Proving the ground-state spin of a dimer of face-sharing t₂g ions with seven electrons as Hund's coupling varies

The cluster has six orbitals and seven electrons, with model parameters in eV:
- ions A and B: orbitals a, e and e′ at ε = 0, with a raised by 1; U = 1.5, J = 0.3
Each atom has Σ εᵢnᵢ + U Σ nᵢ↑nᵢ↓, plus Kanamori's (U − 5J/2)nᵢnⱼ − 2J Sᵢ·Sⱼ + J(c†ᵢ↑c†ᵢ↓cⱼ↓cⱼ↑ + h.c.) for each pair of its orbitals. The hopping −t Σσ (c†ᵢσ cⱼσ + h.c.) has t = 0.4 for A(a)–B(a); t = −0.1 for A(e)–B(e) and A(e′)–B(e′).

Let H(λ) be this Hamiltonian with J multiplied by λ. E(S) is the finite model's lowest energy with seven electrons and total spin S. Which spin is lowest at each point of 0.4 ≤ λ ≤ 1.2?

Lower bounds are rounded down (after a tiny safety margin that can shift even round values), intervals where the spin is proved are rounded inwards, and those that contain a crossing outwards. Percentages come from the printed intervals.

Values on a grid prove nothing in between, but each E is a minimum of functions linear in λ, and so is concave. It therefore lies above the chord through any two lower bounds, between their points, and below the straight line ⟨H(λ)⟩ of any one trial state, whose slope is that state's energy of the J terms per unit λ. The lower bounds below come from verified Cholesky factorizations (the numbers of multiplets are 210 for S = 1/2 and 84 for S = 3/2; 0.1 s in all), and the lines from the lowest state at each point, rounded upwards.

λ | E(1/2) ≥ | line above E(1/2) | E(3/2) ≥ | line above E(3/2) | other spins ≥
0.4 | 11.5781 | 13.4211 − 4.6072λ | 11.8431 | 14.05 − 5.517λ | 12.7599
0.69 | 10.2316 | 13.46 − 4.6786λ | 10.2329 | 14.0912 − 5.5916λ | 10.8459
0.8 | 9.7151 | 13.4887 − 4.7168λ | 9.6160 | 14.1169 − 5.6259λ | 10.1199
1 | 8.5899 | 15.0215 − 6.4314λ | 8.4840 | 14.1783 − 5.6941λ | 8.7999
1.145 | 7.6538 | 15.0677 − 6.4749λ | 7.6547 | 14.2324 − 5.7446λ | 7.8429
1.2 | 7.2973 | 15.0802 − 6.4856λ | 7.3342 | 15.1319 − 6.498λ | 7.4799

The lines above E(1/2) from λ = 0.4 and 0.69 meet at λ ≈ 0.54482, at a height of 10.9110. The nearest rival chord, under E(3/2), is at 11.0390 there and clears both ends too, so S = 1/2 on that whole interval. Between λ = 0.4 and 0.69, the chord under E(3/2) minus the line 13.4211 − 4.6072λ above E(1/2) goes from 0.26488 to −0.009232, which gives S = 1/2 from 0.4 up to 0.680. Between λ = 1 and 1.145, the chord under E(1/2) minus the line 14.1783 − 5.6941λ above E(3/2) goes from 0.1057 to −0.0047555, which gives S = 3/2 from 1 up to 1.138. The points were chosen one at a time, each near the middle of a long stretch that was still open. Using every interval's chords and the lines from its two ends, they decide this much:

point added | proved | share of the range left open
0.4 and 1.2 | S = 1/2 on (0.4, 0.657) and (1.157, 1.2) | 63%
1 | S = 1/2 on (0.4, 0.667) and (1.151, 1.2); S = 3/2 on (0.852, 1.137) | 25%
0.8 | S = 1/2 on (0.4, 0.683) and (1.151, 1.2); S = 3/2 on (0.698, 1.137) | 3.6%
0.69 | S = 1/2 on (0.4, 0.691) and (1.151, 1.2); S = 3/2 on (0.692, 1.137) | 1.9%
1.145 | S = 1/2 on (0.4, 0.6912) and (1.144, 1.2); S = 3/2 on (0.6916, 1.1435) | 0.11%

The doublet and the quartet cross somewhere in 0.6912 ≤ λ ≤ 0.6916. At λ = 0.69 their lines' slopes are −4.6786 and −5.5916, so raising λ favours the quartet. The quartet and the doublet cross somewhere in 1.1435 ≤ λ ≤ 1.1440. At λ = 1.145 their lines' slopes are −5.7446 and −6.4749, so raising λ favours the doublet.